Which occupied and virtual blocks of T1 and T2 matter: 8 electrons in 7 orbitals of Cr(NO)(CO)⁺

Cr(NO)(CO)⁺, bent to 120°. It lies in the xy plane. Bond lengths in Å: C–O5 1.15. We keep 8 electrons in 7 localized ROHF/def2-SVP orbitals of the triplet, and freeze the other 44. Filled in the mean field: 1 = sp(C), 2 = πz(C–O5), 3 = dyz(Cr). Half filled: 4 = dxz(Cr), 5 = d(Cr). Empty: 6 = sd(Cr), 7 = πz*(C–O5).

H = Σ h_pq E_pq + ½ Σ (pq|rs)(E_pq E_rs − δ_qr E_ps), where E_pq = a_p†a_q + b_p†b_q, and a and b annihilate up and down electrons. Our bounds are for this finite model, defined by these rounded integrals, with h_pq = h_qp, (pq|rs) = (qp|rs) = (rs|pq) and all others zero. Repulsion integrals under 6 were replaced by their mean field. All energies are in millihartree.
h11 = −3729, h22 = −3012, h33 = −3794, h44 = −3879, h55 = −3801, h66 = −2580, h77 = −2928, h15 = −97, h16 = 144, h23 = 24, h24 = 51, h27 = −227, h34 = −32, h37 = −103, h47 = −86, h56 = 78
(11|11) = 658, (11|22) = 369, (11|33) = 348, (11|44) = 350, (11|55) = 356, (11|66) = 273, (11|77) = 499, (22|22) = 638, (22|33) = 197, (22|44) = 197, (22|55) = 200, (22|66) = 177, (22|77) = 526, (33|33) = 706, (33|44) = 682, (33|55) = 655, (33|66) = 394, (33|77) = 264, (44|44) = 773, (44|55) = 706, (44|66) = 401, (44|77) = 265, (55|55) = 728, (55|66) = 388, (55|77) = 265, (66|66) = 304, (66|77) = 220, (77|77) = 559
(12|12) = 16, (13|13) = 7, (15|15) = 10, (16|16) = 12, (17|17) = 64, (27|27) = 144, (34|34) = 28, (35|35) = 29, (36|36) = 9, (37|37) = 17, (45|45) = 21, (46|46) = 12, (47|47) = 11, (56|56) = 12
(11|16) = −60, (11|23) = −16, (11|24) = −11, (11|27) = 106, (11|34) = 15, (11|37) = −26, (11|47) = −15, (11|56) = −8, (22|15) = −10, (22|16) = −22, (22|23) = 6, (22|24) = 22, (22|27) = −109, (22|34) = 7, (22|37) = −37, (22|47) = −32, (33|15) = 23, (33|16) = −10, (33|23) = 7, (33|24) = −14, (33|27) = 39, (33|34) = −6, (33|37) = 70, (33|47) = 50, (33|56) = −18, (44|15) = 34, (44|16) = −9, (44|23) = 7, (44|24) = −15, (44|27) = 38, (44|34) = −6, (44|37) = 67, (44|47) = 61, (44|56) = −24, (55|15) = 35, (55|16) = −11, (55|23) = 6, (55|24) = −14, (55|27) = 38, (55|37) = 62, (55|47) = 54, (55|56) = −17, (66|15) = 10, (66|24) = −8, (66|27) = 29, (66|37) = 25, (66|47) = 21, (66|56) = −8, (77|15) = −10, (77|16) = −40, (77|23) = −7, (77|24) = 6, (77|27) = 18, (77|34) = 11, (77|37) = −37, (77|47) = −27, (77|56) = −6
(12|13) = −8, (12|14) = −6, (12|17) = 31, (13|17) = −16, (14|17) = −11, (15|37) = 6, (16|27) = −14, (17|67) = −6, (23|27) = −14, (24|27) = −16, (37|47) = 12

We want the energy E of the lowest triplet to within 0.4, using only some blocks of the three-index conditions. A block takes each factor from one class of the mean field's orbitals: occupied (o), {1,2,3}; singly occupied (s), {4,5}; virtual (v), {6,7}. The variational 2-RDM (two-electron reduced density matrix) lower bound, or bootstrap, is a semidefinite program. Its unknowns are the one- and two-body moments (expectation values), and it minimizes ⟨H⟩ under conditions that the true state meets. The moments that it finds, the minimizer, need not be those of any state. They can be taken real, and averaged over spin rotations and the changes of orbitals' signs that leave H unchanged. For an open shell, averaging over rotations makes the program smaller but the bound weaker. We start with the sum rules ⟨N⟩ = 8, ⟨E_pq N⟩ = 8⟨E_pq⟩ and ⟨S²⟩ = 2, and with ⟨O†O⟩ ≥ 0 for every O that removes two electrons (the P condition), adds two (Q) or moves one (G). At each step we try further conditions, shortlist them, and from that list keep the cheapest that meets the target, or else the cheapest that gains at least two thirds as much as the best. A new block can be a matrix of its own, or share one with other blocks, which adds the entries between them. If it joins the last matrix that we kept, we count only the rise in cost.

For orbital 1, say, α1 = a1†a1, β1 = b1†b1, α1′ = 1 − α1, n1 = E11, m1 = 2 − n1, q1 = n1 − 1, S1 is its spin, and z1, s1 and d1 project on zero, single and double occupation. A configuration lists the number of electrons in each orbital. The upper bound comes from a truncated configuration-interaction (CI) trial state, here CISD (up to two electrons moved from 2221100), at −17666.455. Its main configurations, with their weights rounded down, are 2221100 97.1%, 2021102 2.1%, 0221102 0.24%, 2121101 0.19%, 1121111 0.05%, 2022101 0.04%. We build several such states with the help of full CI, which is affordable here, and pick one with a small error. Full CI also guides the search, by showing how much is left to gain. Numbers are computed in floating point unless they are called proved. Proved bounds are rounded outwards. Unproved energies and gains can be off by 1 in their last digit, as we round them so that they add up. Working uses the printed numbers, an expectation value given without working uses the unrounded moments, and a 0 may be a small number rounded.

Step 1. P, Q and G give −17669.114, which leaves a gap of 2.659. We show a few of the moments, rounded, in units of 10⁻⁴. We mostly pick ones that differ a lot from the trial state's, or that a test below depends on.
moment | meaning | trial state | minimizer
m3 | holes in dyz(Cr) | 11 | 180
z2 | πz(C–O5) empty | 219 | 234
m3n6 | holes in dyz(Cr) times electrons in sd(Cr) | 9 | 162
m3q4 | holes in dyz(Cr) times excess electrons in dxz(Cr) | 0 | 91
S2·S5 | spin correlation of πz(C–O5) and d(Cr) | 0 | 95
E73 | an electron from dyz(Cr) to πz*(C–O5) | 71 | −126
E74 | an electron from dxz(Cr) to πz*(C–O5) | −5 | −112
Against the trial state, the minimizer changes the terms of H that move no electrons by +6.09. Among the others, it saves most on moving an electron from dxz(Cr) to πz*(C–O5) (−1.42), then an electron from dyz(Cr) to πz*(C–O5) (−1.06), then a pair from πz(C–O5) to πz*(C–O5) (−1.05).

To find the numbered tests, we scan thousands of simple three-index inequalities at the minimizer, and pick a few that it breaks, favouring short ones with a large estimated gain.

Erdahl's T2 condition is ⟨O†O + OO†⟩ ≥ 0 for any sum O of products of a creator followed by two annihilators. The three-body terms cancel. T2′ extends T2 by letting each of its two squares add its own single annihilators, on any of the same orbitals, to O.
(1) This tests the spins and occupations of πz(C–O5) and d(Cr) with the T2′ operators u = a2E25 and v = m2a5, writing (u,v) for ⟨u†v + vu†⟩.
(u,u) = ⟨m2 − z2 − 2 S2·S5⟩ = 508 − 234 − 2(95) = 84
(v,v) = ⟨m2 + 2 z2⟩ = 508 + 2(234) = 976
(u,v) = ⟨½ m2 + z2⟩ = ½(508) + 234 = 488
For O = 2u − v, (O,O) = 4(84) + 976 − 4(488) = −640, which is impossible. The trial state gives 76.

T1 is like T2, but for products of three annihilators.
(2) This tests the amplitude for moving an electron from dyz(Cr) to dxz(Cr) with the T1 operators u = a3b3a6, v = a3b4a6 and w = b3a4a6.
(u,u) = ⟨α3β3α6 + α3′β3′α6′⟩ = ⟨½ n6 + z3 − ½ m3n6⟩ = ½(91) + 32 − ½(162) = −3.5, which is already impossible
(v,v) = ⟨α3β4α6 + α3′β4′α6′⟩ = ⟨¼ m3 + ¼ n6 − ¼ m3q4 − ¼ m3n6 + ¼ q4n6 − ⅓ S3·S4 + ⅓ S3·S6 − ⅓ S4·S6⟩ = ¼(180) + ¼(91) − ¼(91) − ¼(162) + ¼(36) − ⅓(15) + ⅓(2) − ⅓(7) ≈ 6.8
(w,w) = ⟨β3α4α6 + β3′α4′α6′⟩ = ⟨¼ m3 + ¼ n6 − ¼ m3q4 − ¼ m3n6 + ¼ q4n6 − ⅓ S3·S4 − ⅓ S3·S6 + ⅓ S4·S6⟩ = ¼(180) + ¼(91) − ¼(91) − ¼(162) + ¼(36) − ⅓(15) − ⅓(2) + ⅓(7) ≈ 10.2
(u,v) = ⟨−b4†b3α3′ + b4†b3α6⟩ = ⟨−½ E43m3 + ⅓ E43n6 + ⅙ E63E46⟩ = −½(−10) + ⅓(26) + ⅙(−15) ≈ 11.2
(u,w) = ⟨a4†a3β3′ − a4†a3α6⟩ = ⟨½ E43m3 − ⅙ E43n6 + ⅙ E63E46⟩ = ½(−10) − ⅙(26) + ⅙(−15) ≈ −11.8
(v,w) = ⟨−a3†b4†b3a4⟩ = ⟨⅔ S3·S4⟩ = ⅔(15) = 10
For O = u − v + w, (O,O) = −3.5 + 6.8 + 10.2 − 2(11.2) + 2(−11.8) − 2(10) = −52.5, which is impossible. The trial state gives 9.8.

A condition's cost is its number of Lagrange multipliers: one for an equation or inequality, and r(r + 1)/2 for each spin block with r rows, which makes 3724 for P, Q and G. Its least eigenvalue is that of its matrix at the current minimizer, in the moments' units, with a row for each distinct product of operators. Its gain is the rise in the bound when we add it and solve again.
condition | cost | least eigenvalue | gain
T1 on ooo | 37 | 9679 | 0.000
T1 on oos | 192 | 4743 | 0.000
T1 on oov | 192 | −15 | 0.045
T1 on oss | 84 | −8.4 | 0.016
T1 on osv | 378 | −66 | 0.107
T1 on ovv | 84 | −0.52 | 0.000
T1 on sss | 3 | 18 | 0.000
T1 on ssv | 39 | 13 | 0.000
T1 on svv | 39 | 4806 | 0.000
T1 on vvv | 3 | 9705 | 0.000
T2 on o†oo | 423 | −12 | 0.016
T2 on o†os | 837 | −108 | 0.077
T2 on o†ov | 837 | −2.8 | 0.015
T2 on o†ss | 84 | 7.8 | 0.000
T2 on o†sv | 378 | 4793 | 0.000
T2 on o†vv | 84 | 9695 | 0.000
T2 on s†oo | 192 | 4781 | 0.000
T2 on s†os | 378 | −6.6 | 0.009
T2 on s†ov | 378 | −80 | 0.062
T2 on s†ss | 39 | 6.2 | 0.000
T2 on s†sv | 172 | −11 | 0.005
T2 on s†vv | 39 | 4822 | 0.000
T2 on v†oo | 192 | 9672 | 0.000
T2 on v†os | 378 | 4766 | 0.000
T2 on v†ov | 378 | 1.3 | 0.000
T2 on v†ss | 39 | −27 | 0.026
T2 on v†sv | 172 | −35 | 0.028
T2 on v†vv | 39 | 12 | 0.000
We keep T1 on osv, and the gap falls to 2.552.

Step 2.
moment | meaning | trial state | minimizer
d7 | πz*(C–O5) doubly occupied | 241 | 274
m3 | holes in dyz(Cr) | 11 | 167
m3n7 | holes in dyz(Cr) times electrons in πz*(C–O5) | 8 | 247
q5n7 | excess electrons in d(Cr) times electrons in πz*(C–O5) | 2 | 104
E74 | an electron from dxz(Cr) to πz*(C–O5) | −5 | −111

(3) This tests the amplitude for moving two electrons from d(Cr) to dyz(Cr) and πz*(C–O5) with the T2′ operators u = E75a5 and v = q5a3.
(u,u) = ⟨½ + ½ q5 − ½ s5 − ½ q5n7⟩ = 5000 + ½(19) − ½(9972) − ½(104) = −28.5, which is already impossible
(v,v) = ⟨1 − s5⟩ = 10000 − 9972 = 28
(u,v) = ⟨−E35E75⟩ = −12
For O = 5u + v, (O,O) = 25(−28.5) + 28 + 10(−12) = −804.5, which is impossible. The trial state gives 40.

(4) This tests the amplitude for moving an electron from dyz(Cr) to πz*(C–O5) with the T2 operators u = b7†a2a7 and v = b3†a2a7.
(u,u) = ⟨α2α7β7′ + α2′α7′β7⟩ = ⟨½ n7 − d7 + ⅔ S2·S7⟩ = ½(574) − 274 + ⅔(−19) ≈ 0.3
(v,v) = ⟨α2β3′α7 + α2′β3α7′⟩ = ⟨½ m2 − ¼ m2m3 − ¼ m2n7 + ¼ m3n7 + ⅓ S2·S3 + ⅓ S2·S7 + ⅓ S3·S7⟩ = ½(504) − ¼(203) − ¼(970) + ¼(247) + ⅓(4) + ⅓(−19) + ⅓(−12) = 11.5
(u,v) = ⟨b7†b3α2′ − b7†b3α7⟩ = ⟨−½ E73n7 + ⅓ E73m2 − ⅙ E72E23⟩ = −½(10) + ⅓(−39) − ⅙(−6) = −17
For O = 2u + v, (O,O) = 4(0.3) + 11.5 + 4(−17) ≈ −55, which is impossible. The trial state gives 24.2.

From here on we list a block on its own only if its least eigenvalue is negative, and among the six lowest for single blocks. We try only a few shared matrices: up to five that add a block to the last matrix that we kept and, from step 3, up to two that pair new blocks of the other type, T1 or T2. Where there are more to choose from, we compare their least eigenvalues, and favour low ones. We solve with 32 conditions, and list 11.
condition | cost | least eigenvalue | gain
T2 on o†oo | 423 | −15 | 0.022
T2 on o†os | 837 | −17 | 0.014
T2 on s†ov | 378 | −16 | 0.016
T2 on s†sv | 172 | −13 | 0.006
T2 on v†ss | 39 | −29 | 0.027
T2 on v†sv | 172 | −22 | 0.015
T1 on osv and oov in one matrix | 696 | −18 | 0.180
T1 on osv and oss in one matrix | 408 | −29 | 0.075
T1 on osv and ovv in one matrix | 408 | −19 | 0.071
T1 on osv and ssv in one matrix | 255 | −23 | 0.027
T1 on osv and vvv in one matrix | 51 | −5.6 | 0.023
We keep T1 on osv and oov in one matrix, and the gap falls to 2.372.

Step 3.
moment | meaning | trial state | minimizer
m3 | holes in dyz(Cr) | 11 | 135
m2n7 | holes in πz(C–O5) times electrons in πz*(C–O5) | 892 | 955
m3n7 | holes in dyz(Cr) times electrons in πz*(C–O5) | 8 | 206
E74 | an electron from dxz(Cr) to πz*(C–O5) | −5 | −109
E43m2 | an electron from dyz(Cr) to dxz(Cr), times holes in πz(C–O5) | 0 | −184

(5) This tests the amplitude for moving an electron from dxz(Cr) to πz*(C–O5) with the T1 operators u = a2b4a7, v = a2a4b4 and w = a2a7b7.
(u,u) = ⟨α2β4α7 + α2′β4′α7′⟩ = ⟨¼ m2 + ¼ n7 − ¼ m2q4 − ¼ m2n7 + ¼ q4n7 − ⅓ S2·S4 + ⅓ S2·S7 − ⅓ S4·S7⟩ = 27
(v,v) = ⟨α2α4β4 + α2′α4′β4′⟩ = ⟨½ + ½ q4 − ½ s4 − ½ m2q4⟩ = 43
(w,w) = ⟨α2α7β7 + α2′α7′β7′⟩ = ⟨½ m2 + d7 − ½ m2n7⟩ = 41
(u,v) = ⟨a7†a4α2′ − a7†a4β4⟩ = ⟨−½ E74 + ½ E74m4 + ⅙ E74m2 + ⅙ E72E24⟩ = 41
(u,w) = ⟨b7†b4α2′ − b7†b4α7⟩ = ⟨−½ E74n7 + ⅓ E74m2 − ⅙ E72E24⟩ = −23
(v,w) = ⟨a7†b7†b4a4⟩ = ⟨½ E74²⟩ = −10
For O = 3u − 2v + w, (O,O) = 9(27) + 4(43) + 41 − 12(41) + 6(−23) − 4(−10) = −134, which is impossible. The trial state gives 145.

(6) This tests the amplitude for moving an electron from dxz(Cr) to πz*(C–O5) with the T2 operators u = b7†a2a7, v = b3†a2a7 and w = b4†a2a7.
(u,u) = ⟨α2α7β7′ + α2′α7′β7⟩ = ⟨½ n7 − d7 + ⅔ S2·S7⟩ = 3
(v,v) = ⟨α2β3′α7 + α2′β3α7′⟩ = ⟨½ m2 − ¼ m2m3 − ¼ m2n7 + ¼ m3n7 + ⅓ S2·S3 + ⅓ S2·S7 + ⅓ S3·S7⟩ = 14
(w,w) = ⟨α2β4′α7 + α2′β4α7′⟩ = ⟨¼ m2 + ¼ n7 + ¼ m2q4 − ¼ m2n7 − ¼ q4n7 + ⅓ S2·S4 + ⅓ S2·S7 + ⅓ S4·S7⟩ = 16
(u,v) = ⟨b7†b3α2′ − b7†b3α7⟩ = ⟨−½ E73n7 + ⅓ E73m2 − ⅙ E72E23⟩ = −18
(u,w) = ⟨b7†b4α2′ − b7†b4α7⟩ = ⟨−½ E74n7 + ⅓ E74m2 − ⅙ E72E24⟩ = −23
(v,w) = ⟨b4†b3α2′ − b4†b3α7⟩ = ⟨⅓ E43m2 − ⅓ E43n7 − ⅙ E42E23 − ⅙ E73E47⟩ = −5
For O = 2u + v + w, (O,O) = 4(3) + 14 + 16 + 4(−18) + 4(−23) + 2(−5) = −132, which is impossible. The trial state gives 53.

We solve with 33 conditions, and list 13.
condition | cost | least eigenvalue | gain
T2 on o†oo | 423 | −14 | 0.023
T2 on o†os | 837 | −24 | 0.015
T2 on s†ov | 378 | −20 | 0.023
T2 on s†sv | 172 | −19 | 0.010
T2 on v†ss | 39 | −26 | 0.016
T2 on v†sv | 172 | −11 | 0.004
T1 on osv, oov and oss in one matrix | 642 | −22 | 0.098
T1 on osv, oov and ovv in one matrix | 642 | −15 | 0.208
T1 on osv, oov and ssv in one matrix | 411 | −23 | 0.043
T1 on osv, oov and svv in one matrix | 411 | −9.6 | 0.054
T1 on osv, oov and vvv in one matrix | 87 | −10 | 0.064
T2 on v†ss and v†sv in one matrix | 355 | −42 | 0.093
T2 on s†ov and s†sv in one matrix | 1030 | −37 | 0.047
We keep T1 on osv, oov and ovv in one matrix, and the gap falls to 2.164.

Step 4.
moment | meaning | trial state | minimizer
d7 | πz*(C–O5) doubly occupied | 241 | 267
m3 | holes in dyz(Cr) | 11 | 122
m3n7 | holes in dyz(Cr) times electrons in πz*(C–O5) | 8 | 190
E74 | an electron from dxz(Cr) to πz*(C–O5) | −5 | −99
E74n7 | an electron from dxz(Cr) to πz*(C–O5), times electrons in πz*(C–O5) | −39 | 2
Against the trial state, the minimizer changes the terms of H that move no electrons by +4.90. Among the others, it saves most on moving an electron from dxz(Cr) to πz*(C–O5) (−1.05), then an electron from dyz(Cr) to πz*(C–O5) (−0.89), then a pair from πz(C–O5) to πz*(C–O5) (−0.72).

(7) This tests the amplitude for moving an electron from dxz(Cr) to πz*(C–O5) with the T2 operators u = b7†a2a7 and v = b4†a2a7.
(u,u) = ⟨α2α7β7′ + α2′α7′β7⟩ = ⟨½ n7 − d7 + ⅔ S2·S7⟩ = ½(566) − 267 + ⅔(−20) ≈ 2.7
(v,v) = ⟨α2β4′α7 + α2′β4α7′⟩ = ⟨¼ m2 + ¼ n7 + ¼ m2q4 − ¼ m2n7 − ¼ q4n7 + ⅓ S2·S4 + ⅓ S2·S7 + ⅓ S4·S7⟩ = ¼(493) + ¼(566) + ¼(30) − ¼(944) − ¼(14) + ⅓(−8) + ⅓(−20) + ⅓(−28) ≈ 14.1
(u,v) = ⟨b7†b4α2′ − b7†b4α7⟩ = ⟨−½ E74n7 + ⅓ E74m2 − ⅙ E72E24⟩ = −½(2) + ⅓(−85) − ⅙(−31) ≈ −24.2
For O = 3u + 2v, (O,O) = 9(2.7) + 4(14.1) + 12(−24.2) ≈ −210, which is impossible. The trial state gives 143.

We solve with 32 conditions, and list 13.
condition | cost | least eigenvalue | gain
T2 on o†oo | 423 | −14 | 0.021
T2 on o†os | 837 | −26 | 0.020
T2 on s†os | 378 | −5.7 | 0.006
T2 on s†ov | 378 | −19 | 0.018
T2 on s†sv | 172 | −18 | 0.008
T2 on v†ss | 39 | −24 | 0.012
T1 on osv, oov, ovv and ooo in one matrix | 490 | −31 | 0.339
T1 on osv, oov, ovv and oss in one matrix | 795 | −17 | 0.078
T1 on osv, oov, ovv and ssv in one matrix | 513 | −17 | 0.040
T1 on osv, oov, ovv and svv in one matrix | 513 | −7.5 | 0.066
T1 on osv, oov, ovv and vvv in one matrix | 111 | −6.8 | 0.045
T2 on v†ss and v†sv in one matrix | 355 | −34 | 0.066
T2 on o†os and s†ss in one matrix | 1200 | −33 | 0.021
We keep T1 on osv, oov, ovv and ooo in one matrix, and the gap falls to 1.825.

Step 5.
moment | meaning | trial state | minimizer
d7 | πz*(C–O5) doubly occupied | 241 | 262
m3 | holes in dyz(Cr) | 11 | 111
m3n7 | holes in dyz(Cr) times electrons in πz*(C–O5) | 8 | 134
S2·S5 | spin correlation of πz(C–O5) and d(Cr) | 0 | 24
E73E74 | electrons from dyz(Cr) to πz*(C–O5) and from dxz(Cr) to πz*(C–O5) | −72 | −360

(8) This tests the spins and occupations of πz(C–O5), d(Cr) and πz*(C–O5) with the T2 operators u = b2†a2b5, v = b7†b5a7 and w = b4†b1a7.
(u,u) = ⟨α2β2′β5 + α2′β2β5′⟩ = ⟨½ m2 − z2 − ⅔ S2·S5⟩ = ½(482) − 227 − ⅔(24) = −2, which is already impossible
(v,v) = ⟨β5α7β7′ + β5′α7′β7⟩ = ⟨½ n7 − d7 − ⅔ S5·S7⟩ = ½(554) − 262 − ⅔(11) ≈ 7.7
(w,w) = ⟨β1β4′α7 + β1′β4α7′⟩ = ⟨¼ m1 + ¼ n7 + ¼ m1q4 − ¼ m1n7 − ¼ q4n7 − ⅓ S1·S4 − ⅓ S1·S7 + ⅓ S4·S7⟩ = ¼(86) + ¼(554) + ¼(18) − ¼(154) − ¼(15) − ⅓(−3) − ⅓(1) + ⅓(−29) ≈ 113
(u,v) = ⟨a2†b7†b2a7⟩ = ⟨−⅔ S2·S7⟩ = −⅔(−19) ≈ 12.7
(u,w) = 0
(v,w) = ⟨b1†b7†b5b4⟩ = ⟨⅙ E14E75 − ⅙ E74E15⟩ = ⅙(−92) − ⅙(92) ≈ −31
For O = 10u − 9v − 2w, (O,O) = 100(−2) + 81(7.7) + 4(113) − 180(12.7) − 40(0) + 36(−31) ≈ −2526, which is impossible. The trial state gives 788.

We solve with 31 conditions, and list 13.
condition | cost | least eigenvalue | gain
T2 on o†oo | 423 | −7.6 | 0.009
T2 on o†os | 837 | −20 | 0.011
T2 on s†ov | 378 | −13 | 0.012
T2 on s†sv | 172 | −7.3 | 0.001
T2 on v†ss | 39 | −9.2 | 0.001
T2 on v†sv | 172 | −4.6 | 0.001
T1 on osv, oov, ovv, ooo and oos in one matrix | 1440 | −12 | 0.350
T1 on osv, oov, ovv, ooo and oss in one matrix | 894 | −12 | 0.067
T1 on osv, oov, ovv, ooo and sss in one matrix | 127 | −5.3 | 0.017
T1 on osv, oov, ovv, ooo and svv in one matrix | 579 | −6.6 | 0.063
T1 on osv, oov, ovv, ooo and vvv in one matrix | 127 | −4.5 | 0.028
T2 on o†os and s†ss in one matrix | 1200 | −27 | 0.013
T2 on o†os and v†sv in one matrix | 1729 | −26 | 0.044
We keep T1 on osv, oov, ovv, ooo and oos in one matrix, and the gap falls to 1.475.

Step 6.
moment | meaning | trial state | minimizer
d7 | πz*(C–O5) doubly occupied | 241 | 260
m3 | holes in dyz(Cr) | 11 | 110
q4 | excess electrons in dxz(Cr) | 7 | 62
S4·S7 | spin correlation of dxz(Cr) and πz*(C–O5) | 0 | −22
E74 | an electron from dxz(Cr) to πz*(C–O5) | −5 | −51

(9) This tests the spins and occupations of πz(C–O5), dxz(Cr) and πz*(C–O5) with the T2 operators u = b2†a2a4 and v = b7†a4a7.
(u,u) = ⟨α2β2′α4 + α2′β2α4′⟩ = ⟨½ m2 − z2 + ⅔ S2·S4⟩ = ½(481) − 225 + ⅔(−20) ≈ 2.2
(v,v) = ⟨α4α7β7′ + α4′α7′β7⟩ = ⟨½ n7 − d7 + ⅔ S4·S7⟩ = ½(548) − 260 + ⅔(−22) ≈ −0.7, which is already impossible
(u,v) = ⟨a2†b7†b2a7⟩ = ⟨−⅔ S2·S7⟩ = −⅔(−19) ≈ 12.7
For O = u − v, (O,O) = 2.2 + (−0.7) − 2(12.7) = −23.9, which is impossible. The trial state gives 5.

We solve with 30 conditions, and list 13.
condition | cost | least eigenvalue | gain
T1 on ssv | 39 | −3.9 | 0.000
T2 on o†os | 837 | −18 | 0.007
T2 on s†os | 378 | −9.1 | 0.004
T2 on s†ov | 378 | −12 | 0.009
T2 on s†sv | 172 | −18 | 0.005
T2 on v†ss | 39 | −20 | 0.006
T1 on osv, oov, ovv, ooo, oos and oss in one matrix | 1128 | −16 | 0.070
T1 on osv, oov, ovv, ooo, oos and sss in one matrix | 163 | −3.6 | 0.010
T1 on osv, oov, ovv, ooo, oos and ssv in one matrix | 735 | −15 | 0.043
T1 on osv, oov, ovv, ooo, oos and svv in one matrix | 735 | −5.3 | 0.057
T1 on osv, oov, ovv, ooo, oos and vvv in one matrix | 163 | −3.3 | 0.033
T2 on o†os and s†ss in one matrix | 1200 | −30 | 0.012
T2 on v†ss and v†sv in one matrix | 355 | −25 | 0.016
We keep T1 on osv, oov, ovv, ooo, oos and svv in one matrix, and the gap falls to 1.418.

Step 7.
moment | meaning | trial state | minimizer
d7 | πz*(C–O5) doubly occupied | 241 | 260
m3 | holes in dyz(Cr) | 11 | 107
s4 | dxz(Cr) singly occupied | 9992 | 9938
S4·S7 | spin correlation of dxz(Cr) and πz*(C–O5) | 0 | −24
E74 | an electron from dxz(Cr) to πz*(C–O5) | −5 | −50
Against the trial state, the minimizer changes the terms of H that move no electrons by +3.14. Among the others, it saves most on moving an electron from dxz(Cr) to πz*(C–O5) (−0.62), then two electrons from sp(C) and dyz(Cr) to d(Cr) and πz*(C–O5) (−0.51), then an electron from dyz(Cr) to πz*(C–O5) (−0.47).

(10) This tests the spins and occupations of πz(C–O5), dxz(Cr) and πz*(C–O5) with the T2 operators u = b7†a4a7, v = b2†a2a4 and w = b7†a3a7.
(u,u) = ⟨α4α7β7′ + α4′α7′β7⟩ = ⟨½ n7 − d7 + ⅔ S4·S7⟩ = ½(548) − 260 + ⅔(−24) = −2, which is already impossible
(v,v) = ⟨α2β2′α4 + α2′β2α4′⟩ = ⟨½ m2 − z2 + ⅔ S2·S4⟩ = ½(480) − 224 + ⅔(−19) ≈ 3.3
(w,w) = ⟨α3α7β7′ + α3′α7′β7⟩ = ⟨½ n7 − d7 + ⅔ S3·S7⟩ = ½(548) − 260 + ⅔(−8) ≈ 8.7
(u,v) = ⟨a2†b7†b2a7⟩ = ⟨−⅔ S2·S7⟩ = −⅔(−19) ≈ 12.7
(u,w) = ⟨a4†a3α7 − a4†a3β7⟩ = ⟨−⅙ E43n7 − ⅓ E73E47⟩ = −⅙(−67) − ⅓(45) ≈ −3.8
(v,w) = 0
For O = 4u − 3v + w, (O,O) = 16(−2) + 9(3.3) + 8.7 − 24(12.7) + 8(−3.8) − 6(0) ≈ −329, which is impossible. The trial state gives 103.

We solve with 28 conditions, and list 12.
condition | cost | least eigenvalue | gain
T2 on o†oo | 423 | −4.5 | 0.003
T2 on o†os | 837 | −18 | 0.009
T2 on s†os | 378 | −8.3 | 0.003
T2 on s†ov | 378 | −13 | 0.011
T2 on s†sv | 172 | −17 | 0.005
T2 on v†ss | 39 | −18 | 0.005
T1 on osv, oov, ovv, ooo, oos, svv and oss in one matrix | 1230 | −14 | 0.061
T1 on osv, oov, ovv, ooo, oos, svv and sss in one matrix | 179 | −5.1 | 0.014
T1 on osv, oov, ovv, ooo, oos, svv and ssv in one matrix | 803 | −13 | 0.060
T1 on osv, oov, ovv, ooo, oos, svv and vvv in one matrix | 179 | −4.3 | 0.034
T2 on o†os and s†ss in one matrix | 1200 | −29 | 0.014
T2 on o†os and s†ov in one matrix | 2295 | −25 | 0.034
We keep T1 on osv, oov, ovv, ooo, oos, svv and ssv in one matrix, and the gap falls to 1.358.

We stop here, at our limit of seven steps.

These seven additions cost 5184, and fall short of the target. For comparison, P, Q and G would leave 1.237 with all of T1 at a cost of 6958, or 0.169 with all of T2′ at a cost of 74781.

For the member of the multiplet with Sz = S, which S₊ annihilates, instead of the average over rotations, P, Q and G alone would cost 10675 and leave an energy gap of 1.307.

For the conditions that we kept, the Lagrange multipliers write H as a constant plus terms with nonnegative expectation values (a sum-of-squares certificate, too long to print). Rounding them and the trial state, checking in exact arithmetic and rounding the result outwards proves −17667.814 ≤ E ≤ −17666.455.
Evaluating the certificate in the trial state shows where the remaining gap is, rounded so as to add up: 0.096 in P, 0.215 in Q, 0.572 in G and 0.475 in T1 on osv, oov, ovv, ooo, oos, svv and ssv in one matrix. Full CI gives −17666.545, so 0.090 of the gap is the trial state's own error.